Boundary terms in a cluster bound for the Kondo lattice model on the breathing kagome lattice at n = 1

Spin-½ electrons move on an infinite two-dimensional lattice with sites A, B and C in each cell. Each site i also has a localized spin ½, labelled i′. Each cell's bonds, with the far end's cell offset in brackets, are of two types:
  α (up triangles): A–B, A–C, B–C, with t = 1
  β (down triangles): B–A(1,0), C–A(0,1), B–C(1,−1), with t = 0.7
Each site has four bonds.

  H = −Σ_bonds t T_ij + Σ_sites J_K S_i·S_i′,

with T_ij = Σ_σ (c†_iσ c_jσ + h.c.), n_i = n_i↑ + n_i↓ and S_i the spin at i. Here J_K = −4. There is n = 1 electron per site, and e is the ground-state energy per site.

Take the cluster A00 B00 C00 A01, with sites numbered 1 to 4 in that order. Sites are named by position, so B10 is site B of cell (1,0). Which equalities between the means of equivalent operators raise its lower bound on e most, starting from equal weights?

Bounds are rounded outwards (lower ones down, upper ones up). Gaps and percentages come from the printed numbers.

Averaging a ground state over the lattice's symmetries keeps its energy and gives equivalent terms equal means. All sites are equivalent. So if a cluster operator h has the same total coefficient, for each type of term, as one cell of H − μ Σ n_i, then 3e − 3μ = ⟨h⟩, which is at least the lowest level λ of h over all sectors of particle number and Sᶻ. Each bound has its own best μ, and a cluster's means refer to a mixture of the lowest states of h with the right density. The cluster has the bonds α 12 13 23, β 34. Equal weights give
  h = −(T_12 + T_13 + T_23) − 2.1 T_34 − 3(S_1·S_1′ + S_2·S_2′ + S_3·S_3′ + S_4·S_4′) − μ[0.75(n_1 + n_2 + n_3 + n_4)],
and e ≥ −2.6253 at μ ≈ 0.00. The largest sector has 346 states. Some of the means that should agree are (uncertified)
  S_1·S_1′ 0.155, S_2·S_2′ 0.155, S_3·S_3′ 0.109, S_4·S_4′ 0.118;
  T_12 1.579, T_13 0.514, T_23 0.514;
  n_1 0.941, n_2 0.941, n_3 0.989, n_4 1.130.

Upper bounds come from trial states. Uncorrelated sites, filled at random so as to minimize just the on-site terms, have energy −1. A Fermi sea among frozen local spins (hardly any net spin) gives e ≤ −1.7691. Separate strips holding 5/6 of the bonds, in matrix-product states of bond dimension 120, give e ≤ −1.7608. A gap is the distance from a lower bound to −1.7691, relative to the energy −1 + 1.7691 = 0.7691 gained over the uncorrelated sites.

If operators F and G are equivalent in the lattice, a multiple of F − G may be added to h, and the best one forces ⟨F⟩ = ⟨G⟩. We write d_i = n_i↑ n_i↓, X_ij = Σ_σ (c†_iσ c_jσ + h.c.) n_i,−σ and Y_ij = Σ_σ (c†_iσ c_jσ + h.c.)(n_i,−σ − n_j,−σ)². For the five types of operator whose means disagree most, among simple ones on up to three orbitals, imposing just the most violated relation gives
  n_3 T_12 − n_1 T_23, with mean 1.207: e ≥ −2.5208;
  Y_12 − Y_23, with mean 1.194: e ≥ −2.4768;
  T_12 − T_23, with mean 1.065: e ≥ −2.5034;
  S_2′·S_3′ − S_1′·S_2′, with mean 0.636: e ≥ −2.5993;
  n_1 S_2′·S_3′ − n_3 S_1′·S_2′, with mean 0.624: e ≥ −2.5995.
Each step below makes such trials and keeps the best, reoptimizing all coefficients. An arrow is a translation, and ~ another symmetry.
step | F | G | their sites | ⟨F⟩, ⟨G⟩ before | both after | lower bound | its rise as a share of the starting gap
1 | Y_12 | Y_23 | A00 B00 ~ B00 C00 | 1.477, 0.283 | 0.805 | −2.4768 | 17%
2 | T_23 | T_13 | B00 C00 ~ A00 C00 | 1.062, 0.434 | 0.783 | −2.4442 | 3.8%
3 | d_4 | d_2 | A01 ~ B00 | 0.249, 0.075 | 0.229 | −2.4287 | 1.8%
4 | d_3 T_12 | d_1 T_23 | C00 A00 B00 ~ A00 B00 C00 | 0.173, 0.007 | 0.057 | −2.4040 | 2.9%
5 | X_21 | X_12 | B00 A00 ~ A00 B00 | 0.524, 0.357 | 0.476 | −2.4002 | 0.4%
6 | X_12 | X_32 | A00 B00 ~ C00 B00 | 0.476, 0.361 | 0.401 | −2.3965 | 0.4%
7 | n_2 d_3 | n_3 d_1 | B00 C00 ~ C00 A00 | 0.174, 0.063 | 0.162 | −2.3875 | 1.1%
8 | n_4 S_3·S_4′ | n_3 S_3′·S_4 | A01 C00 ~ C00 A01 | −0.150, −0.233 | −0.155 | −2.3786 | 1.0%
9 | T_12 | T_23 | A00 B00 ~ B00 C00 | 0.863, 0.752 | 0.788 | −2.3765 | 0.2%
10 | n_1 d_3 | n_3 d_2 | A00 C00 ~ C00 B00 | 0.182, 0.103 | 0.143 | −2.3685 | 0.9%
11 | X_43 | X_34 | A01 C00 ~ C00 A01 | 0.767, 0.657 | 0.717 | −2.3597 | 1.0%
12 | n_1 S_1′·S_3 | n_3 S_2·S_3′ | A00 C00 ~ C00 B00 | −0.020, −0.108 | −0.034 | −2.3587 | 0.1%

At step 4 the largest mismatch, 0.526 between n_3 T_12 and n_1 T_23, would have gained 0.0075, against 0.0247 for the one kept. Steps 1, 3, 4, 5, 6, 7, 8, 10, 11 and 12 bring in operators that h did not contain. Rounded to three decimals, the final certificate, at μ = −0.032, adds to h
  0.074(Y_12 − Y_23) + 0.314(T_23 − T_13) + 0.021(d_4 − d_2) + 0.229(d_3 T_12 − d_1 T_23) + 0.167(X_21 − X_12) + 0.24(X_12 − X_32) + 1.101(n_2 d_3 − n_3 d_1) + 0.356(n_4 S_3·S_4′ − n_3 S_3′·S_4) + 0.425(T_12 − T_23) + 1.239(n_1 d_3 − n_3 d_2) + 0.479(X_43 − X_34) + 0.06(n_1 S_1′·S_3 − n_3 S_2·S_3′).
With 0, 1, 2, … electrons the lowest levels are about 0.00, −3.57, −6.47, −6.980, −6.980, −6.980, −6.972, −4.76, 0.19. The proved minimum gives e ≥ [−6.9803 − 0.032 × 3]/3 ≥ −2.3588. A separate certificate, not shown, has less rounded coefficients, and its own minimum over all particle numbers gives −2.3587.

Optimizing the weights of H's terms imposes 8 relations and gives −2.3225. Whole families (on any orbitals, primed or not), with P_ij = c†_i↑ c†_i↓ c_j↓ c_j↑ + h.c., S_ij = ½ c†_i σ c_j + h.c. (σ being the Pauli matrices) and R_kij = c†_k↑ c†_k↓ (c_i↓ c_j↑ + c_j↓ c_i↑) + h.c., add to that:
family | more relations | lower bound | share of that gap closed
+ n_k S_i·S_j | 27 | −2.3165 | 1.1%
+ d_k S_i·S_j | 27 | −2.3176 | 0.9%
+ S_k·S_ij | 10 | −2.3203 | 0.4%
+ S_i·S_j | 10 | −2.3211 | 0.3%
+ X_ij | 6 | −2.3216 | 0.2%
+ n_i d_j | 6 | −2.3216 | 0.2%
+ d_i | 3 | −2.3221 | 0.1%
+ the families on up to two orbitals together | 33 | −2.3173 | 0.9%
+ the families on up to three orbitals together | 103 | −2.3067 | 2.9%
The single families' largest mismatches at the optimized weights are n_2 S_1·S_2′ 0.068 against n_3 S_1·S_3′ −0.121; d_2 S_1·S_2′ 0.020 against d_3 S_1·S_3′ −0.016; S_3′·S_13 −0.010 against S_2′·S_12 −0.051; S_1·S_2′ 0.050 against S_1·S_3′ −0.125; X_12 0.456 against X_31 0.409; n_2 d_3 0.148 against n_2 d_1 0.093; d_3 0.189 against d_1 0.170.
The families n_i n_j, d_k T_ij, P_ij, R_kij, Y_ij, d_i d_j and n_k T_ij, with 14 relations in all, gain next to nothing alone and have no row. The last row took 16 s from a warm start, and the twelve chosen relations reach 84% of its gain over their starting point.

The gap 0.5376 of the best bound splits among the terms of H by the difference of their uncertified means:
term | coefficient per site | mean in the bound | in the best trial state | part of the gap
S_i·S_i′ | −4 | 0.137 | 0.140 | −0.012
T_ij on α bonds | −1 | 0.788 | 0.781 | 0.007
T_ij on β bonds | −0.7 | 1.388 | 0.613 | 0.543

Result: −2.3067 ≤ e ≤ −1.7691, a gap of 70%. The lower bound comes from adding the families on up to three orbitals together, by a separate certificate that is not shown.